Diamagnetism and the Landau bound combined

(a) A particle in the plane has H = Π² + V, where Π = p − A and ħ = 2m = 1. The field curl A is B = 4r² + 2, and V = r²/2 + r/2. Enclose its lowest energy E₀ over all angular momenta.
(b) As in (a), with V = 2r² + r/2.
(c) As in (a), with V = 4r² + r/2.

Bounds are rounded outwards (lower ones down, upper ones up). Gaps and percentages come from the rounded numbers as printed.

(a) As [Π₁, Π₂] = iB, Π² − B is a square. By the diamagnetic inequality also Π² ≥ div W − W² for any radial field W, with div W = W′ + W/r. Mixing them in shares θ and 1 − θ gives H ≥ U = V + θB + (1 − θ)(div W − W²).

θ = 1 has U = 9r²/2 + r/2 + 2, and so E₀ ≥ 2.

θ = 0 with W = r/2 + 1/4 has
  U = r²/2 + r/2 + (−r²/4 − r/4 + 15/16 + 1/(4r)) = r²/4 + r/4 + 15/16 + 1/(4r)
  r(U − 11/8) = r³/4 + r²/4 − 7r/16 + 1/4 = (r − 1/2)²(r/4 + 1/2) + 1/8 ≥ 0
so E₀ ≥ 11/8 = 1.375.

θ = 2/3 with W = 3r + 1/5 has
  U = r²/2 + r/2 + (2/3)(4r² + 2) + (1/3)(−9r² − 6r/5 + 149/25 + 1/(5r)) = r²/6 + r/10 + 83/25 + 1/(15r)
  r(U − 177/50) = r³/6 + r²/10 − 11r/50 + 1/15 = (r − 1/2)²(r/6 + 4/15) + r/200 ≥ 0
so E₀ ≥ 177/50 = 3.54.

Upper bound. Take A azimuthal, of size r³ + r. Radial states see the potential r⁶ + 2r⁴ + 3r²/2 + r/2. The state ψ = e^(−a²r²/2) has ⟨rⁿ⁺²⟩/⟨rⁿ⟩ = (n + 2)/(2a²) and ⟨r⟩ = √π/(2a), and kinetic energy a². So ⟨H⟩ = a² + 6/a⁶ + 4/a⁴ + 3/(2a²) + √π/(4a), which has a minimum near a = 1.64, and a = 5/3 gives E₀ ≤ 25/9 + 4374/15625 + 324/625 + 27/50 + 3√π/20 < 4.382.

So 3.540 ≤ E₀ ≤ 4.382, a gap of 22% of ⟨Π²⟩ (3.85). Numerically (uncertified) E₀ ≈ 4.3176. On the same scale the lower bounds 2.000, 1.375 and 3.540 miss it by 60%, 76% and 20%, and the upper by 1.7%.

(b) θ = 1 has U = 6r² + r/2 + 2, and so E₀ ≥ 2.

θ = 0 with W = 4r/3 + 1/12 has
  U = 2r² + r/2 + (−16r²/9 − 2r/9 + 383/144 + 1/(12r)) = 2r²/9 + 5r/18 + 383/144 + 1/(12r)
  r(U − 3) = 2r³/9 + 5r²/18 − 49r/144 + 1/12 = (r − 1/2)²(2r/9 + 23/96) + (25/96)(r − 3/10)² ≥ 0
so E₀ ≥ 3.

θ = 1/2 with W = 8r/3 + 1/6 has
  U = 2r² + r/2 + (1/2)(4r² + 2) + (1/2)(−64r²/9 − 8r/9 + 191/36 + 1/(6r)) = 4r²/9 + r/18 + 263/72 + 1/(12r)
  r(U − 31/8) = 4r³/9 + r²/18 − 2r/9 + 1/12 = (r − 1/2)²(4r/9 + 1/3) + r²/6 ≥ 0
so E₀ ≥ 31/8 = 3.875.

Upper bound. Take A azimuthal, of size r³ + r. Radial states see the potential r⁶ + 2r⁴ + 3r² + r/2. The state ψ = e^(−a²r²/2) has ⟨rⁿ⁺²⟩/⟨rⁿ⟩ = (n + 2)/(2a²) and ⟨r⟩ = √π/(2a), and kinetic energy a². So ⟨H⟩ = a² + 6/a⁶ + 4/a⁴ + 3/a² + √π/(4a), which has a minimum near a = 1.70, and a = 5/3 gives E₀ ≤ 25/9 + 4374/15625 + 324/625 + 27/25 + 3√π/20 < 4.922.

So 3.875 ≤ E₀ ≤ 4.922, a gap of 27% of ⟨Π²⟩ (3.89). Numerically (uncertified) E₀ ≈ 4.8736. On the same scale the lower bounds 2.000, 3.000 and 3.875 miss it by 74%, 48% and 26%, and the upper by 1.2%.

(c) θ = 1 has U = 8r² + r/2 + 2, and so E₀ ≥ 2.

θ = 0 with W = 2r + 1/10 has
  U = 4r² + r/2 + (−4r² − 2r/5 + 399/100 + 1/(10r)) = r/10 + 399/100 + 1/(10r)
  r(U − 25/6) = r²/10 − 53r/300 + 1/10 = (1/10)(r − 1)² + 7r/300 ≥ 0
so E₀ ≥ 25/6 > 4.166.

θ = 1/2 with W = 10r/3 + 1/6 has
  U = 4r² + r/2 + (1/2)(4r² + 2) + (1/2)(−100r²/9 − 10r/9 + 239/36 + 1/(6r)) = 4r²/9 − r/18 + 311/72 + 1/(12r)
  r(U − 41/9) = 4r³/9 − r²/18 − 17r/72 + 1/12 = (r − 1/2)²(4r/9 + 47/144) + (1/16)(r − 1/6)² ≥ 0
so E₀ ≥ 41/9 > 4.555.

Upper bound. Take A azimuthal, of size r³ + r. Radial states see the potential r⁶ + 2r⁴ + 5r² + r/2. The state ψ = e^(−a²r²/2) has ⟨rⁿ⁺²⟩/⟨rⁿ⟩ = (n + 2)/(2a²) and ⟨r⟩ = √π/(2a), and kinetic energy a². So ⟨H⟩ = a² + 6/a⁶ + 4/a⁴ + 5/a² + √π/(4a), which has a minimum near a = 1.77, and a = 7/4 gives E₀ ≤ 49/16 + 24576/117649 + 1024/2401 + 80/49 + √π/7 < 5.584.

So 4.555 ≤ E₀ ≤ 5.584, a gap of 26% of ⟨Π²⟩ (4.00). Numerically (uncertified) E₀ ≈ 5.5548. On the same scale the lower bounds 2.000, 4.166 and 4.555 miss it by 89%, 35% and 25%, and the upper by 0.73%.